Freezing one spin at a time: a lower bound for a 10-site piece of the triangular lattice in the Hubbard model

The sites, with one orbital each, lie on a triangular grid:

 1   2   3       4
       5   6   7   8
             9  10

The 15 nearest-neighbour bonds are 1–2–3, 5–6–7–8, 9–10, 2–5, 3–5, 3–6, 4–7, 4–8, 6–9, 7–9, 7–10 and 8–10. The Hamiltonian is H = −t Σ hᵢⱼ + U Σ nᵢ↑nᵢ↓, where hᵢⱼ = Σσ (c†ᵢσ cⱼσ + h.c.) hops along a bond. Here t = 1 and U = 4, so energies are in units of t.

We bound E₀, the lowest energy of this finite lattice model with 10 electrons, from below using only 10×10 matrices.

Bounds are rounded outwards (lower ones down, upper ones up), unless marked “about”. Gaps and percentages come from the printed numbers.

The one-electron levels are −3.374, −2.481, −1, −0.481, 0.150, 1 (twice), 1.475, 1.586 and 2.125, so 10 free electrons close a shell below a gap of 0.850. Minimizing the one-body part and the interaction separately gives about −14.37. From above, the best determinant found, with Sᶻ = 1, gives −5.362 and a Lanczos vector of spin 0 over 63,504 determinants gives E₀ ≤ −6.598, a correlation energy of 1.236.

Every multiplet has a state with five electrons of each spin. Write H = H↑ + H↓, where H↑ has the up spins' one-body terms and half of the interaction. The down electrons don't move in H↑ (a Falicov–Kimball model), so its minimum is found by freezing them on five sites, raising those by 2, and filling the lowest five levels. H↓ has the same minimum. There are 252 patterns, in 182 symmetry classes, and all were bounded in interval arithmetic in <0.01 s. These are the lowest eight and the highest two. A bond is cut if just one of its ends holds a frozen electron.

frozen on | equivalent patterns | bonds cut | moving electrons there | energy ≥
{3, 5, 7, 8, 9} | 1 | 11 | 1.03 | −4.1502
{2, 3, 7, 8, 9} | 2 | 11 | 1.04 | −4.0949
{2, 3, 6, 7, 8} | 2 | 10 | 1.07 | −4.0003
{2, 3, 6, 7, 10} | 2 | 10 | 1.03 | −3.9244
{2, 3, 5, 7, 8} | 1 | 9 | 1.26 | −3.9013
{3, 4, 5, 7, 10} | 1 | 10 | 1.00 | −3.8831
{3, 4, 5, 7, 9} | 1 | 10 | 1.09 | −3.8750
{3, 5, 6, 7, 8} | 1 | 8 | 1.24 | −3.8688
{1, 2, 6, 8, 10} | 1 | 10 | 1.50 | −2.7938
{1, 2, 4, 9, 10} | 1 | 8 | 1.24 | −2.7720

With {3, 5, 7, 8, 9} frozen, the filled levels are −2.323, −1.610, −0.668, −0.153 and 0.604, and the next is 2.086. No pattern cuts more than its 11 bonds. Before rounding, the filled levels add up to the table's first energy, so E₀ ≥ 2×(−4.1502) = −8.3004. That closes 78% of the distance from −14.37 to the upper bound and leaves 138% of the correlation energy.

Nothing yet makes the frozen and the moving electrons share one density, as the two spins do at Sᶻ = 0 in any multiplet. Adding Σ wᵢ(nᵢ↑ − nᵢ↓) to H↑ and subtracting it from H↓ leaves H unchanged, and keeps the halves mirror images. A moving electron now pays wᵢ and a frozen one −wᵢ. The table gives mean densities per spin and site for the pattern above, each rounded on its own, and tuned values of w, with w₁ = 0.

equivalent sites | frozen | moving | trial state | w
1 | 0 | 0.95 | 0.53 | 0
2 | 0 | 0.72 | 0.52 | −0.13
3, 5 | 1 | 0.22 | 0.45 | −0.36
4 | 0 | 0.81 | 0.53 | −0.26
6 | 0 | 0.74 | 0.50 | −0.27
7 | 1 | 0.23 | 0.48 | −0.49
8 | 1 | 0.18 | 0.51 | −0.3
9 | 1 | 0.19 | 0.50 | −0.29
10 | 0 | 0.76 | 0.53 | −0.23

lowest patterns now | bonds cut | filled levels' sum ≥ | Σw over the pattern | energy ≥
{1, 3, 6, 9, 10} | 8 | −4.8606 | −1.15 | −3.7106
{1, 3, 4, 6, 10} | 11 | −4.8273 | −1.12 | −3.7073
{1, 3, 6, 7, 10} | 10 | −5.0572 | −1.35 | −3.7072
{1, 3, 5, 7, 10} | 11 | −5.1463 | −1.44 | −3.7063
{1, 3, 7, 8, 9} | 11 | −5.1461 | −1.44 | −3.7061
{1, 3, 4, 6, 9} | 9 | −4.8860 | −1.18 | −3.7060

So E₀ ≥ 2×(−3.7106) = −7.4212, and the gap shrinks by 52%, to 67% of the correlation energy. For other U and electron numbers N the same steps give:

U | N | a lowest pattern at w = 0 | bonds cut | E₀ ≥ | with tuned w | E₀ ≤ (determinant)
−4 | 10 | {1, 2, 4, 6, 10} | 11 | −28.301 | −27.740 | −26.101
0.5 | 10 | {2, 3, 5, 7, 8} | 9 | −13.374 | −13.129 | −13.064
2 | 10 | {3, 5, 7, 8, 9} | 11 | −10.796 | −10.016 | −9.189
8 | 10 | {3, 5, 7, 8, 9} | 11 | −5.360 | −4.762 | −2.924
16 | 10 | {3, 5, 7, 8, 9} | 11 | −2.905 | −2.646 | −1.491
4 | 4 | {1, 4} | 3 | −11.367 | −10.496 | −9.906
4 | 6 | {1, 4, 10} | 6 | −12.057 | −11.580 | −10.398
4 | 8 | {3, 4, 7, 10} | 9 | −10.921 | −10.752 | −9.075
4 | 12 | {2, 3, 5, 6, 7, 9} | 5 | −2.202 | −1.409 | 0.669
4 | 14 | {3, 4, 6, 7, 8, 9, 10} | 3 | 6.438 | 7.104 | 8.320
4 | 16 | {2, 3, 5, 6, 7, 8, 9, 10} | 3 | 16.774 | 17.070 | 17.611